A moment bootstrap for the spinless t–V model on the cross-linked ladder at n = 3/8

Spinless fermions move on an infinite one-dimensional lattice with sites A and B in each cell. Each cell's bonds, with the far end's cell offset in brackets, are of three types:
  α (legs): A–A(1), B–B(1), with t = 1, V = 0.5
  β (rungs): A–B, with t = 1, V = 0.5
  γ (diagonals): A–B(1), B–A(1), with t = −0.3, V = 0.15
Each site has five bonds.

  H = Σ_bonds [−t T_ij + V n_i n_j],

with T_ij = c†_i c_j + h.c. and n_i = c†_i c_i. There are n = 3/8 fermions per site, or 3/4 per cell, and e is the ground-state energy per site. Which families of operators raise the lower bound on e most?

Bounds on e are rounded outwards (lower ones down, upper ones up), and a tiny safety margin can shift even round values. Gaps and percentages come from the rounded bounds.

For any operators O_a, the matrix ⟨O_a† O_b⟩ is positive semidefinite. The expectation values (moments) of a ground state averaged over the symmetries of H obey this. So the least energy of all symmetric moments that do, and that have the given density, is a lower bound, which a sum of squares certifies. Sites are named by position, so B1 is site B of cell 1. The equation of motion
  [c(A1), H] = −[c(A0) + c(B1) + c(A2)] + 0.3 [c(B0) + c(B2)] + 0.5 [n(A0) + n(B1) + n(A2)] c(A1) + 0.15 [n(B0) + n(B2)] c(A1)
suggests which O to try.

Positive density matrices on single bonds, kept throughout, give e ≥ −1.35001. At that optimum the amplitudes g = ⟨c†_i c_j⟩ around a site have Σg² = 5 × 0.375² ≈ 0.703, above Pauli's limit ⟨n⟩(1 − ⟨n⟩) = 0.375 × 0.625 ≈ 0.234. Operators are taken from windows: those of radius 0 to 4, counted in bonds, around the sites A0 B1 hold 2, 8, 12, 16 and 20 sites. Taking as O every c_i and c†_i in the largest window gives −0.64810. With windows of radius 0, 1, 2, 3 and 4 this bound is −1.35001, −0.69749, −0.65980, −0.65391 and −0.64810.

Upper bounds come from trial states. Uncorrelated sites, filled at random, have energy 81/640. A Hartree–Fock state with about equal densities on all sites gives e ≤ −0.55526. Matrix-product states of bond dimension 16, 40 and 100 give e ≤ −0.55528, −0.55826 and −0.55875. A gap is the distance from a lower bound to −0.55875, relative to the energy 81/640 + 0.55875 ≈ 0.68531 gained over the uncorrelated sites.

Each round now tries every remaining family and keeps the best. One-site operators fill the window of radius 4, and the others that of radius 3, which has 36 bonds. Here a pair i, j is a bond; a triple i, j, k is any three connected sites; l is two bonds from i; ñ_i = n_i − ½. Adjoints are included. The 6-site ρ is the density matrix of the sites A0 B0 A1 B1 A2 B2. A ground state also has ⟨[H, O]⟩ = 0, which is tried for number-conserving O of low degree whose equation needs no new moments. Each entry is the rise of the rounded lower bound, in percent of the distance 0.08935 from −0.64810 to the upper bound, and 0 stands for anything under 0.05.
family | new moments at first | round 1 | round 2 | round 3 | round 4 | round 5
{n_i, c†_i c_j} | 160 | 72.7 | 0.4 | 0.1 | kept | kept
c_i c_j | 60 | 40.1 | 0 | 0 | 0 | 0
ñ_i c_j | 249 | 86.4 | kept | kept | kept | kept
ñ_i ñ_j | 53 | 21.0 | 0 | 0 | 0 | 0.1
c_i c_j c_k | 301 | 21.0 | 0.1 | 0 | 0 | 0
c†_i c_l | 61 | 0 | 0 | 0 | 0.5 | kept
6-site ρ | 138 | 69.6 | 0.9 | kept | kept | kept
⟨[H, O]⟩ = 0 | 0 | no equations | no equations | 0.1 | 0.3 | 0.1
Once {n_i, c†_i c_j} is in, the gain from c†_i c_l grows from 0% to 0.5%. Most of what {n_i, c†_i c_j} offered in round 1 is also supplied by ñ_i c_j. Most of what 6-site ρ offered in round 1 is also supplied by ñ_i c_j.

In the ladder each row adds to those above it. The last columns are some uncertified means at one optimum. Sums and limits use their unrounded values.
added | moments | largest matrix | seconds for this solve alone | lower bound | gap | T_ij on α | n_i n_j on α | T_ij on β | n_i n_j on β | T_ij on γ | Σg² | Pauli's limit
bonds only | 7 | 2 | <0.1 | −1.35001 | 115% | 0.750 | 0.000 | 0.750 | 0.000 | −0.750 | 0.703 | 0.234
c_i | 23 | 20 | <0.1 | −0.64810 | 13% | 0.543 | 0.000 | 0.273 | 0.000 | 0.103 | 0.171 | 0.234
ñ_i c_j | 272 | 92 | 0.4 | −0.57091 | 1.8% | 0.541 | 0.046 | 0.260 | 0.107 | 0.096 | 0.168 | 0.234
6-site ρ | 371 | 92 | 0.6 | −0.57014 | 1.7% | 0.542 | 0.048 | 0.258 | 0.108 | 0.096 | 0.168 | 0.234
{n_i, c†_i c_j} | 505 | 93 | 0.7 | −0.57004 | 1.6% | 0.542 | 0.048 | 0.259 | 0.108 | 0.096 | 0.168 | 0.234
c†_i c_l | 664 | 141 | 1 | −0.56962 | 1.6% | 0.543 | 0.050 | 0.259 | 0.108 | 0.097 | 0.169 | 0.234
⟨[H, O]⟩ = 0 | 664 | 141 | 1 | −0.56952 | 1.6% | 0.543 | 0.051 | 0.259 | 0.109 | 0.097 | 0.169 | 0.234
all the others at once | 1093 | 177 | 4 | −0.56944 | 1.6% | 0.543 | 0.051 | 0.259 | 0.109 | 0.097 | 0.169 | 0.234

From the bound −0.56952 after round 5, leaving out c_i costs 0.00456; ñ_i c_j costs 0.00352; {n_i, c†_i c_j} costs 0.00055; 6-site ρ costs 0.00042; c†_i c_l costs 0.00024; ⟨[H, O]⟩ = 0 costs 0.00010.

The gap 0.01069 of the best bound splits among the terms of H by the difference of their uncertified means:
term | coefficient per site | mean in the bound | in the best trial state | part of the gap
T_ij on α bonds | −1 | 0.54333 | 0.53168 | 0.0117
n_i n_j on α bonds | 0.5 | 0.05065 | 0.05953 | 0.0044
T_ij on β bonds | −0.5 | 0.25878 | 0.27131 | −0.0063
n_i n_j on β bonds | 0.25 | 0.10904 | 0.11114 | 0.0005
T_ij on γ bonds | 0.3 | 0.09711 | 0.09934 | 0.0007
n_i n_j on γ bonds | 0.15 | 0.14375 | 0.14153 | −0.0003

Result: −0.56944 ≤ e ≤ −0.55875, a gap of 1.6%.